Bounds on the spread of a 16a′ hole in HSGa

HSGa lies in the yz plane, with z pointing from S to Ga and H on the +y side. It has S–H = 1.36 Å, S–Ga = 2.33 Å and ∠HSGa = 90°. Ĥ is the Coulomb Hamiltonian of 8 electrons (40 more are frozen) in 8 orbitals: 16a′² 17a′² 6a″² 18a′² of Hartree–Fock (RHF) in cc-pVDZ, and the span of their 4 most occupied MP2 natural virtuals. Its rounded integrals define a finite-basis problem, not the continuum one. Energies are in eV, with totals counted from E(RHF) = −2321.369 Eh. The Fock levels are 16a′ −14.37 (48% on S), 17a′ −12.97 (55% on S), 6a″ −9.80 (93% on S), 18a′ −8.61 (63% on Ga), 19a′ 4.43 (98% on Ga), 7a″ 5.57 (88% on Ga), 20a′ 8.70 and 21a′ 12.52. Percentages are uncertified weights of orbitals on atoms and, below, of vectors in excitations i → a of the RHF determinant (only the largest are listed).

ψ is the lowest of 924 ¹A′ states (in Cs). An electron is suddenly removed from 16a′. Bound the probability F(t) that the ion is left less than t above ψ, from k Lanczos steps on the normalized hole state. Their diagonal and off-diagonal elements a_k and b_k are fixed by its first 2k energy moments (ψ comes from an untimed, verified diagonalization). Bounds are rounded outwards. Widths are taken from the printed bounds; other table entries, intermediate steps and diagnostics use unrounded values.

The 16a′ spin orbital has occupation 0.9885, and its hole spreads over 1204 ²A′ states with mean a₁ = 14.786, against Koopmans' 14.37. The variance, b₁² = 2.762², is 18% 16a′ 6a″ → 7a″, 17% 16a′ 18a′ → 20a′ and 16% 16a′ 18a′ → 21a′. By Cantelli, F(11) ≤ 2.762²/(2.762² + 3.786²) ≈ 0.348 and F(23) ≥ 8.214²/(2.762² + 8.214²) ≈ 0.898.

With a₂ = 27.421 and b₂ = 5.519, the orthonormal polynomials at t = 17 are p₁ = 2.214/2.762 = 0.8016 and p₂ = (−10.421×0.8016 − 2.762)/5.519 = −2.0140. So a line at 17 can hold at most 1/(1 + 0.8016² + 2.0140²) ≈ 0.176. It does so when the Lanczos matrix is extended to 3×3 with the diagonal element 17 − 5.519×0.8016/(−2.0140) ≈ 19.2, which gives the rounded weights 0.8003 at 13.8, 0.1755 at 17 and 0.0242 at 30.6. By the Chebyshev–Markov–Stieltjes inequalities, its weight below t, without and with that line, encloses the true one: F(17) is in [0.800, 0.976]. No gap is needed.

The chain goes on with (a, b) = (35.2, 11.9), (39.0, 16.9), …, and 32 steps take 39 ms. The table bounds F(t), and its last row the most that any cell of a fine partition of the energy axis can hold:
t | k = 1 | k = 2 | k = 4 | k = 8 | k = 16 | k = 32
11 | [0, 0.348] | [0, 0.064] | [0, 0.008] | [0, 0.004] | [0, 0.001] | [0, 0.001]
13 | [0, 0.706] | [0, 0.354] | [0, 0.092] | [0, 0.055] | [0, 0.004] | [0, 0.001]
14 | [0, 0.926] | [0, 0.895] | [0, 0.840] | [0, 0.816] | [0, 0.544] | [0, 0.107]
15 | [0.005, 1] | [0.287, 0.973] | [0.694, 0.953] | [0.766, 0.948] | [0.885, 0.934] | [0.910, 0.923]
16 | [0.161, 1] | [0.659, 0.975] | [0.861, 0.955] | [0.883, 0.950] | [0.911, 0.941] | [0.919, 0.932]
17 | [0.390, 1] | [0.800, 0.976] | [0.899, 0.958] | [0.910, 0.953] | [0.923, 0.945] | [0.934, 0.941]
19 | [0.699, 1] | [0.891, 0.980] | [0.923, 0.965] | [0.928, 0.961] | [0.934, 0.955] | [0.939, 0.948]
23 | [0.898, 1] | [0.935, 0.991] | [0.938, 0.987] | [0.944, 0.980] | [0.953, 0.971] | [0.960, 0.966]
any one line | ≤ 1 | ≤ 0.97 | ≤ 0.95 | ≤ 0.94 | ≤ 0.92 | ≤ 0.91

Diagonalization (uncertified) finds the main lines 0.89 at 14.08 (86% 16a′ hole), 0.030 at 14.60 (84% 18a′² → 19a′), 0.018 at 16.30 (78% 6a″ 18a′ → 7a″) and 0.0075 at 26.09 (20% 17a′ 18a′ → 21a′). The widest interval left, at t = 14, is 0.08 eV from the line at 14.08. By k = 32, at least 9% of the 16a′ hole is provably outside its strongest line.

For each hole, the same bounds on F at a window's two ends bound the weight in it:
hole | occupation | a₁ | b₁ | k | heaviest Ritz line | window | weight in it
16a′ | 0.989 | 14.79 | 2.76 | 32 | 0.891 at 14.08 | 12 to 16 | [0.919, 0.931]
17a′ | 0.986 | 13.40 | 3.24 | 32 | 0.896 at 12.45 | 10 to 14 | [0.895, 0.897]
6a″ | 0.989 | 10.13 | 3.37 | 32 | 0.946 at 9.36 | 7 to 11 | [0.945, 0.946]
18a′ | 0.986 | 8.88 | 2.95 | 32 | 0.974 at 8.42 | 6 to 10 | [0.974, 0.975]